Saturation field of competing exchange on the square-hexagon-dodecagon lattice with the short diagonals of its dodecagons, J = (1, 0.6, −1, 1)

Spins 1/2 sit on the infinite square-hexagon-dodecagon lattice with the short diagonals of its dodecagons. Its 2D cell has twelve sites (A1 to A12), and A9(1,0) is A9 shifted by (1,0) cells. Each cell's 30 bonds form four symmetry classes:
class 1, J₁ = 1: A1–A9(1,0), A2–A12(1,0), A3–A11(1,−1), A4–A10(0,1), A5–A6(−1,1), A7–A8(0,−1) (making dimers)
class 2, J₂ = 0.6: A1–A2, A3–A6, A4–A8, A5–A11, A7–A10, A9–A12 (making dimers)
class 3, J₃ = −1: A1–A3, A2–A8, A4–A11, A5–A12, A6–A7, A9–A10 (making dimers)
class 4, J₄ = 1: A1–A6, A1–A8, A2–A3, A2–A4, A3–A7, A4–A5, A5–A9, A6–A10, A7–A9, A8–A11, A10–A12, A11–A12 (short diagonals, making hexagons)
H = Σ J Sᵢ·Sⱼ − h Σ Sᶻᵢ counts each bond once, with ħ = 1. Bound h*, the least h at which the fully polarized state is a ground state.

Bounds are rounded outwards (lower ones down, upper ones up), and a tiny safety margin can shift even round values. Gaps come from the printed bounds.

Let p₁, p₂, p₃, p₄ average the singlet projector Π = 1/4 − S·S by class, and n average ν = 1/2 − Sᶻ. A cell's energy exceeds the polarized state's by −6p₁ − 3.6 p₂ + 6p₃ − 12p₄ + 12hn. Since 0 ≤ Πᵢⱼ ≤ νᵢ + νⱼ, and the antiferromagnetic couplings sum to 3.6 at A1, h* ≤ 3.6.

Give a magnon, or one flipped spin, the amplitudes u = 2, −2, 3, 3, −3, −3, −3, −3, 2, 3, 3, −2 on A1, A2, A3, A4, A5, A6, A7, A8, A9, A10, A11, A12, changing sign with each step along the second axis. A bond's Π is then (Δu)²/2, and by class Σ(Δu)² is 4 × 6² = 144, 2 × 4² + 4 × 6² = 176, 4 × 1² = 4 and 8 × 5² + 4 × 6² = 344. So h* ≥ (144 + 0.6 × 176 − 4 + 344)/(2 × 88) = 67/20 = 3.35.

This optimized state lies below the polarized one for h under its entry, by interval arithmetic.
state | h* ≥
one magnon, with Bloch phases (120°, −120°) per cell | 3.402
A search for compact bound states of two, three or four magnons found none that beats one magnon.

Spread the coefficients of −6p₁ − 3.6 p₂ + 6p₃ − 12p₄ + 12hn over a cluster to make an operator W, perhaps with added terms whose weights cancel over equivalent places. If W ≥ 0, then summing its symmetry copies shows that no state lies below the polarized one, so h* ≤ h. Here are two of 24 clusters tried with tuned weights, each the best trade-off of bound and simplicity in its size range:
I, a class-2 bond with two of its six neighbours and two further sites: A1, A2, A3, A8, A7(0,1), A11(1,−1)
II, a hexagon with two of its 14 neighbours: A1, A8, A7(0,1), A6(0,1), A5(1,0), A9(1,0), A2, A12(1,0)
The table has the best h at which a search by Newton's method certified each, to 0.001, with the number of free weights in brackets.
cluster | sites | equal weights | tuned weights | added pair terms | added three-site terms | gap relative to 3.402 | seconds
I | 6 | 4.397 | 3.601 (2) | none free | none free | 5.8% | 0.8
II | 8 | 5.098 | 3.403 (6) | 3.403 (18) | 3.403 (48) | 0.029% | 0.7

At h = 3.41, number the sites of II from 1 to 8 and share out these weights evenly:
Π, class 1, total −6: −2 over 1–6; −4 over 2–3, 4–5; 0 over 7–8
Π, class 2, total −3.6: −3.6 over 1–7, 6–8
Π, class 3, total 6: 0 over 2–7, 5–8; 6 over 3–4
Π, class 4, total −12: −12 over 1–2, 5–6
ν, total 40.92: 18.92 over 1, 6; 15.2 over 2, 5; 3.2 over 3, 4; 3.6 over 7, 8
With 1 to 6 flipped spins, W's lowest levels are 0.00043, 0.28, 1.0, 1.8, 5.0, 9.1, and no other sector of flipped spins goes below the least of them. Interval Cholesky factorization proves W ≥ 0.00043 outside the polarized state, where it vanishes, so h* ≤ 3.41. The table's 3.403 comes from a separate certificate at that h, with the weights tuned to seven decimals.

The best upper bound is the table's entry for II with tuned weights, whose certificate isn't printed. So 3.402 ≤ h* ≤ 3.403. The two sides are only 0.001 apart.